Bounds on the spin states of a linear bridge between formally t₂g² and t₂g⁵ ions

The cluster has eight orbitals and 11 electrons, with model parameters in eV:
- ion A: orbitals xz, yz and xy at ε = −3.2, with xz raised by 0.5; U = 5, J = 0.8
- ligand L: orbitals x and y at ε = −8; U = 4, J = 0.8
- ion B: orbitals xz, yz and xy at ε = −14; U = 5, J = 0.8
Each atom has Σ εᵢnᵢ + U Σ nᵢ↑nᵢ↓, plus Kanamori's (U − 5J/2)nᵢnⱼ − 2J Sᵢ·Sⱼ + J(c†ᵢ↑c†ᵢ↓cⱼ↓cⱼ↑ + h.c.) for each pair of its orbitals. The hopping −t Σσ (c†ᵢσ cⱼσ + h.c.) has t = 0.9 for A(xz)–L(x), A(yz)–L(y), B(xz)–L(x) and B(yz)–L(y).

E(S) is this finite model's lowest energy with total spin S, measured from −55.8 eV, the rounded minimum without hopping. Which spin is lowest, and how much of the Hilbert space does a proof need?

Bounds are rounded outwards (lower ones down, upper ones up, after a tiny safety margin that can shift even round values). Unless stated otherwise, differences and percentages come from the printed numbers.

Write n(s) for an atom with n electrons and spin s. The atomic multiplets used below are
- A: 1(1/2) at −3.2; 2(1) at −3.8 and −3.3; 2(0) at −2.2 and −1.7; 3(3/2) at −1.3; 3(1/2) at 0.957, 1.1 and 2.843
- L: 2(1) at −14.4; 3(1/2) at −16; 4(0) at −16
- B: 4(1) at −36.4; 4(0) at −34.8; 5(1/2) at −36; 6(0) at −33

Sort the states of spin S into classes by the multiplet on each atom. If a state's parts have lengths xₖ, then ⟨H⟩ ≥ Σ fₖxₖ² − 2Σ τₖₗxₖxₗ, where fₖ is class k's atomic energy and τₖₗ, for l < k, is the norm of the hopping between two classes. So this comparison matrix's lowest eigenvalue bounds E(S) from below. H also conserves the parity of the electron count in each of {A(xz), L(x), B(xz)}, {A(yz), L(y), B(yz)}, A(xy) and B(xy), so each parity sector can have its own matrix, and E(S) is at least the least of their bounds. Numerically a lowest state lies in (even, even, odd, even) for S = 1/2 and 3/2. There the matrix has 76 classes for S = 1/2 and 42 classes for S = 3/2, of which the table lists the main ones.

class | A L B | f | τ to earlier rows, S = 1/2 | τ to earlier rows, S = 3/2 | x² at the bound, S = 1/2 | true weight
1 | 2(1) 4(0) 5(1/2) | 0 | – | – | 0.360 | 0.698
2 | 2(1) 4(0) 5(1/2) | 0.5 | – | – | 0.182 | 0.027
3 | 2(0) 4(0) 5(1/2) | 1.6 | – | no such state | 0.036 | 0.0001
4 | 2(0) 4(0) 5(1/2) | 2.1 | – | no such state | 0.025 | 0.00009
5 | 3(3/2) 4(0) 4(1) | 2.1 | – | – | 0.020 | 0.020
6 | 3(3/2) 3(1/2) 5(1/2) | 2.5 | 1.04 to 1, 1.04 to 2, 1.27 to 5 | 1.04 to 1, 1.04 to 2, 1.27 to 5 | 0.138 | 0.123
7 | 2(1) 3(1/2) 6(0) | 3 | 0.900 to 1 | 0.900 to 1 | 0.034 | 0.065
8 | 2(1) 3(1/2) 6(0) | 3.5 | 0.900 to 2 | 0.900 to 2 | 0.018 | 0.007
9 | 1(1/2) 4(0) 6(0) | 3.6 | 1.10 to 7, 1.10 to 8 | no such state | 0.006 | 0.008
10 | 3(3/2) 4(0) 4(0) | 3.7 | no such state | 1.27 to 6 | – | –
11 | 3(1/2) 3(1/2) 5(1/2) | 4.757 | 0.787 to 1, 0.436 to 2, 0.787 to 3, 0.436 to 4 | 0.787 to 1, 0.436 to 2 | 0.038 | 0.018
12 | 3(1/2) 3(1/2) 5(1/2) | 4.9 | 0.735 to 1, 0.735 to 2, 1.27 to 3, 1.27 to 4 | 0.735 to 1, 0.735 to 2 | 0.075 | 0.015
13 | 3(1/2) 3(1/2) 5(1/2) | 6.643 | 0.436 to 1, 0.787 to 2, 0.436 to 3, 0.787 to 4 | 0.436 to 1, 0.787 to 2 | 0.018 | 0.003
14 | 3(3/2) 2(1) 6(0) | 7.1 | 1.27 to 6, 1.04 to 7, 1.04 to 8 | 1.27 to 6, 0.822 to 7, 0.822 to 8 | 0.009 | 0.009
the rest | … | … | … | … | 0.041 | 0.007

With their entries unrounded, the whole matrices' lowest eigenvalues are at least −1.608 and −1.471. Next, keep all states below a cut in f. Alone they give an upper bound. Keeping their coupling to the rest, whose own block is replaced by floors from its comparison matrix, gives a lower bound. For S = 1/2 the cuts keep 9, 33, 140, 228 and 509 of 1008 states. The last row is a verified diagonalization, and the others took 6.6 s in all.

method | E(1/2) | E(3/2)
classes by charge alone | ≥ −1.490 | ≥ −1.171
classes by multiplet | ≥ −1.837 | ≥ −1.624
classes by multiplet and parity | ≥ −1.608 | ≥ −1.471
cut at 1 eV | [−1.608, 0.001] | [−1.471, 0.001]
cut at 3 eV | [−1.354, −0.426] | [−1.053, −0.406]
cut at 6 eV | [−1.102, −0.804] | [−0.965, −0.782]
cut at 10 eV | [−0.967, −0.883] | [−0.894, −0.846]
cut at 16 eV | [−0.947, −0.935] | [−0.879, −0.871]
all states | [−0.9446, −0.9445] | [−0.8782, −0.8781]

For S = 1/2 the multiplet bound in the sector shown misses the last row's upper end by 0.6635 eV, or 70% of |E(1/2)|, which measures the gain from hopping. Making the true state's couplings between classes all negative accounts for 2% of the unrounded slack; that part is interference around loops of classes. Finer classes needn't help: for S = 1/2 and 3/2, splitting the charge classes by multiplet lowers the bound. The ground state is a doublet, as the same diagonalization puts the spins not shown at or above 0.77 eV, and the quartet is 66.3 to 66.5 meV higher. Given its upper bound, the rows down to the cut at 10 eV already exclude the other spin shown.

With every hopping scaled, the bound by multiplet and parity and a Lanczos vector give these brackets.

factor | E(1/2) | E(3/2) | width/|E(1/2)|
0.25 | [−0.0654, −0.0604] | [−0.0650, −0.0602] | 8.3%
0.5 | [−0.315, −0.239] | [−0.307, −0.235] | 32%
1.5 | [−3.717, −2.099] | [−3.203, −1.814] | 77%
2 | [−6.297, −3.568] | [−5.234, −2.953] | 76%